The magnetization curve of the spin-(2, 1, ½, ½) Heisenberg orthogonal-dimer chain

Each cell n ∈ ℤ has spins aₙ, bₙ, cₙ and dₙ of lengths 2, 1, ½ and ½ (ħ = 1), and

H = H₀ − h Sᶻ_total, with H₀ = Σₙ [aₙ·bₙ + aₙ·cₙ + bₙ·dₙ + cₙ·dₙ + bₙ·cₙ + dₙ·aₙ₊₁].

Bound M, the ground state's Sᶻ per cell, for h ≥ 0.

Bounds on energies, M and h are rounded outwards (lower ones down, upper ones up). Widths come from the printed bounds.

Let e(h) be the ground-state energy per cell. At h = 2.8, the translates of

K = a₁·b₁ + a₁·c₁ + b₁·d₁ + c₁·d₁ + b₁·c₁ + d₁·a₂ − 2.25 aᶻ₁ − 0.55 aᶻ₂ − 2.8 bᶻ₁ − 2.8 cᶻ₁ − 2.8 dᶻ₁

add up to H. The lowest sectors of K begin at −8.080 for total Sᶻ = 1 (46 states), −8.417 for 2 (36), −8.6677 for 3 (24) and −8.6676 for 4 (13). So e(2.8) ≥ −8.668.

Below, L ≤ e comes in the same way from clusters of up to eight spins, with optimized weights. These are separate certificates, which are not printed, and L(2.8) = −8.529 improves on the bound from K. A matrix-product state with ⟨H₀⟩ ≤ ε and magnetization m (both rounded safely) gives e ≤ U = ε − hm, rounded up. Reversing all spins shows that M ≥ 0 for h > 0. A ground state at h is a trial state at h′, so (h′ − h)M ≤ U(h) − L(h′), and the best h′ on each side gives the last column. A cluster certificate proves M = 4 for h > 5.087.

h | ε | m | U | L | proved M
0 | −5.8518 | 0 | −5.8518 | −5.942 | within ±0.25
0.4 | −5.8189 | 0.0869 | −5.8536 | −5.949 | 0 to 0.57
0.8 | −5.5981 | 0.4627 | −5.9682 | −6.082 | 0.04 to 0.85
1.2 | −5.3043 | 0.7578 | −6.2136 | −6.308 | 0.33 to 1.18
1.6 | −4.8905 | 1.0529 | −6.5751 | −6.683 | 0.66 to 1.47
2 | −4.295 | 1.3834 | −7.0618 | −7.162 | 0.94 to 1.79
2.4 | −3.5585 | 1.7183 | −7.6824 | −7.774 | 1.30 to 2.12
2.8 | −2.7277 | 2.0382 | −8.4346 | −8.529 | 1.65 to 2.43
3.2 | −1.7299 | 2.3707 | −9.3161 | −9.404 | 1.96 to 2.73
3.6 | −0.6232 | 2.6964 | −10.3302 | −10.407 | 2.31 to 3.04
4 | 0.529 | 3 | −11.471 | −11.547 | 2.66 to 3.21
4.4 | 1.4245 | 3.2104 | −12.7012 | −12.755 | 2.88 to 3.49
4.8 | 2.8037 | 3.5097 | −14.0428 | −14.094 | 3.21 to 3.77
5.2 | 5.25 | 4 | −15.55 | −15.55 | 4

The trial magnetization rises at every step of this grid until it saturates.

At h = 2.4, the rows 2 and 2.8 give (−7.162 + 7.6824)/0.4 ≤ M ≤ (−7.6824 + 8.529)/0.4. That interval depends on the cluster (a run of sites in the order a₁, b₁, c₁, d₁, a₂, …) as follows.

best of up to three clusters of each length, by the sum of both L | L(2) | L(2.8) | M(2.4) | width, as a part of saturation | time
a₁…a₂ | −7.323 | −8.668 | 0.89 to 2.47 | 40% | 0.1 s
d₁…a₃ | −7.217 | −8.59 | 1.16 to 2.27 | 28% | 0.3 s
c₁…a₃ | −7.199 | −8.569 | 1.20 to 2.22 | 26% | 0.5 s
first table (up to 8 spins) | −7.162 | −8.529 | 1.30 to 2.12 | 21% | 2 s

The rounded table can't prove an exactly flat plateau, but it limits how wide one can be. A state of magnetization M has ⟨H₀⟩ ≥ L + hM for every row of the first table. To be a ground state it must lie at or below every trial energy, which is possible only between the fields listed here for chosen values of M.

M | ⟨H₀⟩ ≥ | lowest h | highest h
0 | −5.942 | 0 | (−5.5981 + 5.942)/0.4627 ≤ 0.75
1 | −5.083 | (−5.083 + 5.5981)/(1 − 0.4627) ≥ 0.95 | (−4.295 + 5.083)/(1.3834 − 1) ≤ 2.06
2 | −2.929 | (−2.929 + 3.5585)/(2 − 1.7183) ≥ 2.23 | (−1.7299 + 2.929)/(2.3707 − 2) ≤ 3.24
3 | 0.453 | (0.453 + 0.6232)/(3 − 2.6964) ≥ 3.54 | (2.8037 − 0.453)/(3.5097 − 3) ≤ 4.62